Seven s and d bosons between the U(5), O(6) and SU(3) limits: the lowest L = 4 level

In the interacting boson model of a nucleus, seven bosons occupy one s and five d states. With n_d the number of d bosons, d̃_m = (−1)^m d_(−m) and T_k = [d† × d̃] coupled to rank k,
H = 25 n_d − Q·Q, Q = d†s + s†d̃ − 0.2 (√7/2) T₂,
in units of the quadrupole strength. Bound E, the lowest energy with angular momentum L = 4.

After allowing for any numerical error, bounds are rounded outwards (lower ones down, upper ones up), and gaps come from the printed numbers. In the pair matrices, diagonal elements are rounded down, and the others away from zero.

Q = 0.8 Q′ + 0.2 Q″ mixes generators of O(6) and SU(3), so Q·Q = 0.8 Q′·Q′ + 0.2 Q″·Q″ − 0.28 T₂·T₂. In the labels σ of O(6) and τ of O(5), Q′·Q′ = σ(σ + 4) − τ(τ + 3), while Q″·Q″ = C/2 − 3L(L + 1)/8 with the SU(3) Casimir C = λ² + μ² + λμ + 3λ + 3μ, and T₂·T₂ = [4n_d(n_d + 5) − 4τ(τ + 3) + L(L + 1)]/14. So at L = 4, H = f − 0.8 σ(σ + 4) − 0.1 C, with f = 25.4 n_d + 0.08 n_d² + 0.72 τ(τ + 3) + 1.9, and E is at least the sum of the parts' minima. This L allows τ = 2, 3, 4, 5, 6, … with n_d = τ, τ + 2, …, and f is least at n_d = 2, τ = 2. With σ ≤ 7 and C ≤ 14·17 (at λ = 14, μ = 0), E ≥ 60.22 − 61.6 − 23.8 ≥ −25.18. The first two parts both conserve τ, and together are tridiagonal in n_d, since σ(σ + 4) = 7·11 − P†P with P = d̃·d̃ − s². At τ = 2 the diagonal is (14.62, 69.58, 137.98) and the off-diagonal −0.8·(√360, √264), with no eigenvalue below 10.62. Next, τ = 3 has none below 37.13, τ = 4 none below 66.71 and τ = 5 none below 99.19, nor do the remaining τ. So E ≥ 10.62 − 23.8 ≥ −13.18.

H is also a sum over 21 pairs, once one-body terms are shared among 6 partners. On the pair states (s², d²) of spin 0, (sd, d²) of spin 2 and d² of spin 4, the pair Hamiltonian, rounded so that its lowest eigenvalues can only fall, is [−1.6667, −4.4722; −4.4722, 7.8366], [1.155, 0.7484; 0.7484, 8.0066] and 7.9366, with lowest eigenvalues ≥ −3.4403, 1.0742 and 7.9366. So E ≥ 21·(−3.4403) ≥ −72.25. Fixing ⟨L·L⟩ = 20 gives −33.88. That optimum is no state, since its unrounded moments give ⟨|d†s − s†d̃|²⟩ ≈ −2.9.

Squares of one-body operators can't be negative, so they can be subtracted from H first, as can any multiple of L·L − 20, which vanishes in this sector. The best choice, rounded, is O₁†·O₁ + 0.95 (L·L − 20), with O₁ = −0.4 d†s + 1.3 s†d̃. The pair matrices become [−1.0286, −2.1467; −2.1467, 17.678], [−1.1553, 0.7484; 0.7484, 12.148] and −1.222, with lowest eigenvalues ≥ −1.2718, −1.1973 and −1.222. So E ≥ 21·(−1.2718) ≥ −26.71. Unrounded, the bound is −26.46. Reoptimized, it falls to −33.88 without the squares of rank 2, while any other one kind can be left out to these digits.

The lowest L = 4 states of the three symmetry limits, and diagonalization (48 states), give upper bounds. The relaxations' moments are uncertified.
source | bound on E | ⟨n_d⟩ | ⟨n_d²⟩ | ⟨Q·Q⟩
U(5) vibrator | ≤ 2.83 | 2.00 | 4.00 | 47.18
O(6) γ-soft rotor | ≤ 13.79 | 3.25 | 12.04 | 67.47
SU(3) rotor | ≤ 49.73 | 4.56 | 22.35 | 64.37
diagonalization | ≤ −3.95 | 2.23 | 5.36 | 59.63
with squares (30 ms) | ≥ −26.46 | 1.03 | 5.67 | 52.17
pairs and L·L (30 ms) | ≥ −33.88 | 1.19 | 8.35 | 63.70
So −13.18 ≤ E ≤ −3.95, with the lower bound from the tridiagonal matrices. Relative to the quadrupole energy 59.63, the gaps are 36% for the separate Casimirs, 15% for the tridiagonal bound, 50% for pairs with ⟨L·L⟩ fixed and 38% with squares. Those last two fix only the mean of L·L, and mixing 2/21 of the true L = 14 level into the L = 0 one meets that at the energy (2/21)·166.67 + (19/21)·(−45.05) ≈ −24.89, which no positivity condition could exclude.

Two lower bounds and the upper bound, for even L up to 8:
L | tridiagonal | with squares | E ≤
0 | −57.90 | −45.36 | −45.05
2 | −37.74 | −39.77 | −26.76
4 | −13.18 | −26.46 | −3.95
6 | 15.42 | −5.53 | 22.95
8 | 47.85 | 23.13 | 53.66
E(2) − E(0) lies between 7.31 and 18.60, and the ratio [E(4) − E(0)]/[E(2) − E(0)] between 1.73 and 5.63.